BH₃⁷⁺ as a chain of two pairs, lowest π state: a lower bound from the local energy, built term by term

An electron moves around these fixed nuclei, with positions (x, y, z) in bohr:
  1: charge 5 at (0, 0, −0.038)
  2: charge 1 at (0, 0, 0.662)
  3: charge 1 at (0, 0, 1.712)
  4: charge 1 at (0, 0, 2.412)
E is the lowest level that is odd in x. In atomic units, without the constant repulsion between the nuclei, H = −∇²/2 + V, where V is the sum over the nuclei of −(charge)/(distance from the nucleus). The lowest such state is χ = x times a positive function, as it has no nodes beyond those that its symmetry forces. Since ∇²χ = 0, ∇²(χf) = χΔf, where Δf = ∇²f + 2∇χ·∇f/χ.
A variational calculation with many Gaussians gives E ≈ −5.107 (computed). The task is to prove a lower bound without a basis set.

Terms that are alike share a coefficient, and are written as sums:
  Σ is over all the nuclei
  Σ_A is over nucleus 1
  Σ_B is over nucleus 2
  Σ_C is over nucleus 3
  Σ_D is over nucleus 4
  Σ_K is over the pair (1, 2), 0.70 apart
  Σ_L is over the pair (3, 4), 0.70 apart
  Σ_M is over the pair (2, 3), 1.0 apart
Inside a sum, a is the electron's distance from the first nucleus and b from the second. So |∇a| = 1 and Δa = 4/a, and c = ∇a·∇b is the cosine of the angle between the directions to the two nuclei. Also r² = x² + y² + z².

The local energy of φ = χ exp(−S) is
  W = Hφ/φ = V + ΔS/2 − |∇S|²/2.
For any state ψ of this symmetry, integration by parts gives ⟨ψ|H − W|ψ⟩ = ∫|∇ψ − ψ∇φ/φ|²/2 ≥ 0, so E ≥ inf W (Barta's inequality). Here S must be finite inside the region. It may have cusps, but no kink across a surface, which would add a delta function to W. W is concave in the coefficients of S, so optimizing them is a convex problem with one constraint for each configuration, and only a few constraints are active. Adding a multiple of f to S changes W at the rate Δf/2 − ∇S·∇f. It can raise the best bound by at most its coefficient times the sum of these rates, weighted by the active constraints' Lagrange multipliers. Limits are for ε → 0⁺. Where W diverges, the constraint is that its leading coefficient is not negative, and the rates are those of that coefficient. The rates use the printed coefficients. Multipliers and optimized values are only computed. The multipliers add up to 1, apart from those where W diverges, and negligible ones are left out. “Proved” means that W ≥ the bound was verified for all configurations by interval arithmetic on boxes, with 1/r as a coordinate far away, and with each pole bounded through its coefficient. Proved bounds are rounded down, and the gaps and their percentages come from the bounds and E as printed.

Start with S = α Σ_A(a) + β Σ_B(a) + γ Σ_C(a) + δ Σ_D(a), a product of orbitals on all the nuclei. W's poles at the nuclei must not be negative, so α ≥ 5/2, β ≥ 1/2, γ ≥ 1/2 and δ ≥ 1/2. But far away all the ∇a are parallel, so |∇S|² tends to at least 16, and the best bound is only −8. S needs each cusp only near its own nucleus.

Each new term comes from a scan of simple ones, with additive constants sized from the variational calculation. Every candidate in turn is added, with all the coefficients roughly optimized, and one is picked by how close its bound comes to the computed E, with a penalty for a long formula. The other candidates shown are sampled afterwards, favouring those that gain, but leaving out any that beat it or nearly tie. Pairs of the candidates shown are tried too, though some may be skipped. A pair is kept only if it looks clearly better than those tried that include the term picked and have no tiny coefficient. The search also tries dropping a term that it added earlier, or changing any additive constant in it. These tries are reported only when they are adopted.

Round 1. About 360 candidates are tried for a term ηf, including these:
  f = ln(Σ_A(exp(−5a)) + 0.5 Σ_B(exp(−5a)) + Σ_C(exp(−5a)) + Σ_D(exp(−5a))).
  f = ln(2 Σ_A(exp(−2a)) + Σ_B(exp(−2a)) + Σ_C(exp(−2a)) + Σ_D(exp(−2a))).
  f = Σ_C(a²/(2 + a)), Δf = Σ_C(10/(2 + a) − 8a/(2 + a)² + 2a²/(2 + a)³).
  f = ln(Σ(exp(−2.5a))), for which, with m for the sum, ∇m = Σ((−2.5 exp(−2.5a))∇a), Δm = Σ((6.25 − 10/a) exp(−2.5a)) and Δf = Δm/m − |∇m|²/m².
  f = 1/(0.2 + r²), Δf = 8r²/(0.2 + r²)³ − 10/(0.2 + r²)².
  f = Σ_K(1/(a² + b²)), Δf = Σ_K(−20/(a² + b²)² + 8a²/(a² + b²)³ + 8b²/(a² + b²)³ + 16abc/(a² + b²)³).
  f = z/(0.2 + r²)², Δf = 24r²z/(0.2 + r²)⁴ − 28z/(0.2 + r²)³.
With all the coefficients optimized again:
  f | best η | bound
  ln(Σ_A(exp(−5a)) + 0.5 Σ_B(exp(−5a)) + Σ_C(exp(−5a)) + Σ_D(exp(−5a))) | −0.14 | −5.28
  ln(2 Σ_A(exp(−2a)) + Σ_B(exp(−2a)) + Σ_C(exp(−2a)) + Σ_D(exp(−2a))) | −0.36 | −5.18
  Σ_C(a²/(2 + a)) | −3.3 | −5.34
  ln(Σ(exp(−2.5a))) | −0.26 | −5.21
  1/(0.2 + r²) | no gain (meaning under about 1% of what is left to gain)
  Σ_K(1/(a² + b²)) | no gain
  z/(0.2 + r²)² | no gain
Keep ln(2 Σ_A(exp(−2a)) + Σ_B(exp(−2a)) + Σ_C(exp(−2a)) + Σ_D(exp(−2a))), so that S = α Σ_A(a) + β Σ_B(a) + γ Σ_C(a) + δ Σ_D(a) + η ln(2 Σ_A(exp(−2a)) + Σ_B(exp(−2a)) + Σ_C(exp(−2a)) + Σ_D(exp(−2a))).
With η = −0.362, δ = 0.01, γ = 0.19, β = 0.08 and α = 1.97, E ≥ −5.179 is proved, which leaves a gap of 0.072 to the computed E.
At the optimum, the active constraints are:
  (1) (0.75, 0, 0.19), 0.78 from nucleus 1: multiplier 0.8
  (2) (0, 0, −0.6), 0.56 from nucleus 1: multiplier 0.17
  (3) (0, 0, 0.9), 0.24 from nucleus 2: multiplier 0.02
  (4) (0, 0, 2), 0.29 from nucleus 3: multiplier 0.01

Round 2. About 290 candidates are tried for a term ζf, including these:
  f = Σ_B(ln(1 + a)), Δf = Σ_B(4/(a(1 + a)) − 1/(1 + a)²).
  f = Σ_B(ln(0.2 + a²)), Δf = Σ_B(10/(0.2 + a²) − 4a²/(0.2 + a²)²).
  f = Σ_M(ln(a + b)), Δf = Σ_M(4/(a(a + b)) + 4/(b(a + b)) − 2(1 + c)/(a + b)²).
  f = Σ_L(a/(a + b)), Δf = Σ_L(4/(a(a + b)) − 2(3 + c)/(a + b)² − 4a/(b(a + b)²) + 4a(1 + c)/(a + b)³).
  f = ln(Σ_A(exp(−3a)) + Σ_B(exp(−3a)) + Σ_C(exp(−3a)) + 30 Σ_D(exp(−3a))).
  f = Σ_A(ln(2 + a²)), Δf = Σ_A(10/(2 + a²) − 4a²/(2 + a²)²).
  f = ln(Σ_A(exp(−2.5a)) + 0.5 Σ_B(exp(−2.5a)) + Σ_C(exp(−2.5a)) + Σ_D(exp(−2.5a))).
The rates are left out, because not all their weighted sums are reliable.
With all the coefficients optimized again:
  f | best ζ | bound
  Σ_B(ln(1 + a)) | −0.47 | −5.142
  Σ_B(ln(0.2 + a²)) | −0.093 | −5.146
  Σ_M(ln(a + b)) | −0.11 | −5.172
  Σ_L(a/(a + b)) | −0.080 | −5.175
  ln(Σ_A(exp(−3a)) + Σ_B(exp(−3a)) + Σ_C(exp(−3a)) + 30 Σ_D(exp(−3a))) | 0.051 | −5.166
  Σ_A(ln(2 + a²)) | 0.18 | −5.152
  ln(Σ_A(exp(−2.5a)) + 0.5 Σ_B(exp(−2.5a)) + Σ_C(exp(−2.5a)) + Σ_D(exp(−2.5a))) | 0.20 | −5.159
Some of their pairs, including the one that looked best, as ζf + κg:
  f | g | best ζ, κ | bound
  Σ_A(ln(2 + a²)) | ln(Σ_A(exp(−2.5a)) + 0.5 Σ_B(exp(−2.5a)) + Σ_C(exp(−2.5a)) + Σ_D(exp(−2.5a))) | 0.20, 0.34 | −5.127
  Σ_B(ln(1 + a)) | Σ_A(ln(2 + a²)) | −0.43, 0.020 | −5.142
  Σ_B(ln(1 + a)) | ln(Σ_A(exp(−2.5a)) + 0.5 Σ_B(exp(−2.5a)) + Σ_C(exp(−2.5a)) + Σ_D(exp(−2.5a))) | −0.48, 0.21 | −5.133
  Σ_L(a/(a + b)) | ln(Σ_A(exp(−3a)) + Σ_B(exp(−3a)) + Σ_C(exp(−3a)) + 30 Σ_D(exp(−3a))) | −0.26, 0.047 | −5.162
Keep Σ_A(ln(2 + a²)) and ln(Σ_A(exp(−2.5a)) + 0.5 Σ_B(exp(−2.5a)) + Σ_C(exp(−2.5a)) + Σ_D(exp(−2.5a))), so that S = α Σ_A(a) + β Σ_B(a) + γ Σ_C(a) + δ Σ_D(a) + η ln(2 Σ_A(exp(−2a)) + Σ_B(exp(−2a)) + Σ_C(exp(−2a)) + Σ_D(exp(−2a))) + ζ Σ_A(ln(2 + a²)) + κ ln(Σ_A(exp(−2.5a)) + 0.5 Σ_B(exp(−2.5a)) + Σ_C(exp(−2.5a)) + Σ_D(exp(−2.5a))).
With κ = 0.34, ζ = 0.2, η = −0.888, δ = 0.092, γ = 0.122, β = −0.0188 and α = 1.728, E ≥ −5.129 is proved, which leaves a gap of 0.022.
At the optimum, the active constraints are:
  (1) (0.88, 0, 0.03), 0.88 from nucleus 1: multiplier 0.769
  (2) (0.36, 0, 0.19), 0.43 from nucleus 1: multiplier 0.1
  (3) (0.95, 0, 1.01), 1.0 from nucleus 2: multiplier 0.08
  (4) (0, 0, −0.22), 0.18 from nucleus 1: multiplier 0.03
  (5) (0, 0, 1.1), 0.44 from nucleus 2: multiplier 0.02
  (6) (0, 0, 0.68), 0.018 from nucleus 2: multiplier 0.001

Round 3. About 260 candidates are tried for a term νf, including these:
  f = Σ_B(1/(2 + a²)), Δf = Σ_B(8a²/(2 + a²)³ − 10/(2 + a²)²).
  f = ln(Σ_A(exp(−2.5a)) + Σ_B(exp(−2.5a)) + 0.2 Σ_C(exp(−2.5a)) + Σ_D(exp(−2.5a))).
  f = ln(Σ_A(exp(−3a)) + 0.03 Σ_B(exp(−3a)) + Σ_C(exp(−3a)) + Σ_D(exp(−3a))).
  f = Σ_C(ln(2 + a)), Δf = Σ_C(4/(a(2 + a)) − 1/(2 + a)²).
  f = Σ_M((a − b)²), Δf = Σ_M(20 − 8a/b − 8b/a − 4c).
  f = Σ_M(b/(2 + a)), Δf = Σ_M(4/(b(2 + a)) − 4b/(a(2 + a)²) − 2c/(2 + a)² + 2b/(2 + a)³).
One more from the sample is left out, because its weighted sum of rates is unreliable.
With all the coefficients optimized again:
  f | rates at (1), (2), (3), (4), (5), (6) | weighted sum | best ν | bound
  Σ_B(1/(2 + a²)) | 0.16, −0.65, 0.16, 0.16, −0.58, −1.2 | 0.063 | 0.15 | −5.1210
  ln(Σ_A(exp(−2.5a)) + Σ_B(exp(−2.5a)) + 0.2 Σ_C(exp(−2.5a)) + Σ_D(exp(−2.5a))) | 1.62, −4.74, 1.70, −16.9, −4.36, −226 | 0.088 | 0.023 | −5.1268
  ln(Σ_A(exp(−3a)) + 0.03 Σ_B(exp(−3a)) + Σ_C(exp(−3a)) + Σ_D(exp(−3a))) | 1.75, −6.36, 0.842, −24.0, −10.1, −48.0 | −0.19 | −0.024 | −5.1247
  Σ_C(ln(2 + a)) | −0.13, 0.41, 0.23, −0.50, 2.0, 1.4 | −0.014 | −0.50 | −5.1228
  Σ_M((a − b)²) | 0.41, −1.9, 1.4, −2.6, 5.0, −210 | 0.049 | no gain
  Σ_M(b/(2 + a)) | −0.052, −0.051, 0.35, −0.54, 2.2, −25 | −0.014 | −0.21 | −5.1255
Keep Σ_B(1/(2 + a²)), so that S = α Σ_A(a) + β Σ_B(a) + γ Σ_C(a) + δ Σ_D(a) + η ln(2 Σ_A(exp(−2a)) + Σ_B(exp(−2a)) + Σ_C(exp(−2a)) + Σ_D(exp(−2a))) + ζ Σ_A(ln(2 + a²)) + κ ln(Σ_A(exp(−2.5a)) + 0.5 Σ_B(exp(−2.5a)) + Σ_C(exp(−2.5a)) + Σ_D(exp(−2.5a))) + ν Σ_B(1/(2 + a²)).
With ν = 0.15, κ = 0.3, ζ = 0.185, η = −0.808, δ = 0.07, γ = 0.156, β = 0.0188 and α = 1.7834, E ≥ −5.1215 is proved, which leaves a gap of 0.015.
At the optimum, the active constraints with the largest multipliers are:
  (1) (1, 0, −0.1), 1.0 from nucleus 1: multiplier 0.351
  (2) (0.49, 0, 0.27), 0.58 from nucleus 1: multiplier 0.32
  (3) (1, 0, 1), 1.1 from nucleus 2: multiplier 0.17
  (4) (0, 0, −1), 0.96 from nucleus 1: multiplier 0.09

Round 4. About 250 candidates are tried for a term τf, including these:
  f = Σ_L(a/(a + b)).
  f = ln(Σ(exp(−5a))), for which, with m for the sum, ∇m = Σ((−5 exp(−5a))∇a), Δm = Σ((25 − 20/a) exp(−5a)) and Δf = Δm/m − |∇m|²/m².
  f = z/√(2 + r²), Δf = 3r²z/((2 + r²)²√(2 + r²)) − 7z/((2 + r²)√(2 + r²)).
  f = ln(Σ(1/(2 + a))), for which, with m for the sum, ∇m = Σ((−1/(2 + a)²)∇a), Δm = Σ(2/(2 + a)³ − 4/(a(2 + a)²)) and Δf = Δm/m − |∇m|²/m².
  f = Σ_K((a − b)⁴), Δf = Σ_K(16(a − b)³/a − 16(a − b)³/b + 24(1 − c)(a − b)²).
With all the coefficients optimized again:
  f | best τ | bound
  Σ_L(a/(a + b)) | no gain
  ln(Σ(exp(−5a))) | 0.0058 | −5.1192
  z/√(2 + r²) | 0.033 | −5.1205
  ln(Σ(1/(2 + a))) | no gain
  Σ_K((a − b)⁴) | −0.011 | −5.1167
Keep Σ_K((a − b)⁴), so that S = α Σ_A(a) + β Σ_B(a) + γ Σ_C(a) + δ Σ_D(a) + η ln(2 Σ_A(exp(−2a)) + Σ_B(exp(−2a)) + Σ_C(exp(−2a)) + Σ_D(exp(−2a))) + ζ Σ_A(ln(2 + a²)) + κ ln(Σ_A(exp(−2.5a)) + 0.5 Σ_B(exp(−2.5a)) + Σ_C(exp(−2.5a)) + Σ_D(exp(−2.5a))) + ν Σ_B(1/(2 + a²)) + τ Σ_K((a − b)⁴).
With τ = −0.01, ν = 0.18, κ = 0.22, ζ = 0.18, η = −0.666, δ = 0.06, γ = 0.165, β = 0.0543 and α = 1.838, E ≥ −5.117 is proved, which leaves a gap of 0.010.
At the optimum, the active constraints are:
  (1) (1, 0, −0.3), 1.0 from nucleus 1: multiplier 0.43
  (2) (0.5, 0, 0.4), 0.56 from nucleus 2: multiplier 0.27
  (3) (1, 0, 0.9), 1.0 from nucleus 2: multiplier 0.17
  (4) (0.31, 0, −0.16), 0.33 from nucleus 1: multiplier 0.13

Round 5. About 240 candidates are tried for a term ξf, including these:
  f = ln(Σ_A(exp(−2a)) + 5 Σ_B(exp(−2a)) + Σ_C(exp(−2a)) + Σ_D(exp(−2a))).
  f = ln(Σ_A(exp(−2a)) + 10 Σ_B(exp(−2a)) + Σ_C(exp(−2a)) + Σ_D(exp(−2a))).
  f = Σ_K(ln(a + b)), Δf = Σ_K(4/(a(a + b)) + 4/(b(a + b)) − 2(1 + c)/(a + b)²).
One more from the sample is left out, because its weighted sum of rates is unreliable.
With all the coefficients optimized again:
  f | rates at (1), (2), (3), (4) | weighted sum | best ξ | bound
  ln(Σ_A(exp(−2a)) + 5 Σ_B(exp(−2a)) + Σ_C(exp(−2a)) + Σ_D(exp(−2a))) | 2.38, −3.57, 1.13, −2.29 | −0.046 | −0.0078 | −5.1165
  ln(Σ_A(exp(−2a)) + 10 Σ_B(exp(−2a)) + Σ_C(exp(−2a)) + Σ_D(exp(−2a))) | 2.40, −3.93, 1.13, −1.53 | −0.036 | −0.011 | −5.1165
  Σ_K(ln(a + b)) | −1.2, 1.4, −1.0, 1.7 | −0.087 | −0.017 | −5.1152
Keep Σ_K(ln(a + b)), so that S = α Σ_A(a) + β Σ_B(a) + γ Σ_C(a) + δ Σ_D(a) + η ln(2 Σ_A(exp(−2a)) + Σ_B(exp(−2a)) + Σ_C(exp(−2a)) + Σ_D(exp(−2a))) + ζ Σ_A(ln(2 + a²)) + κ ln(Σ_A(exp(−2.5a)) + 0.5 Σ_B(exp(−2.5a)) + Σ_C(exp(−2.5a)) + Σ_D(exp(−2.5a))) + ν Σ_B(1/(2 + a²)) + τ Σ_K((a − b)⁴) + ξ Σ_K(ln(a + b)).
With ξ = −0.017, τ = −0.013, ν = 0.19, κ = 0.16, ζ = 0.145, η = −0.57, δ = 0.055, γ = 0.158, β = 0.097 and α = 1.887, E ≥ −5.1156 is proved, which leaves a gap of 0.0086.

In all, S = 1.887 Σ_A(a) + 0.097 Σ_B(a) + 0.158 Σ_C(a) + 0.055 Σ_D(a) − 0.57 ln(2 Σ_A(exp(−2a)) + Σ_B(exp(−2a)) + Σ_C(exp(−2a)) + Σ_D(exp(−2a))) + 0.145 Σ_A(ln(2 + a²)) + 0.16 ln(Σ_A(exp(−2.5a)) + 0.5 Σ_B(exp(−2.5a)) + Σ_C(exp(−2.5a)) + Σ_D(exp(−2.5a))) + 0.19 Σ_B(1/(2 + a²)) − 0.013 Σ_K((a − b)⁴) − 0.017 Σ_K(ln(a + b))
gives E ≥ −5.1156. The gap is 0.17% of the binding energy, −E.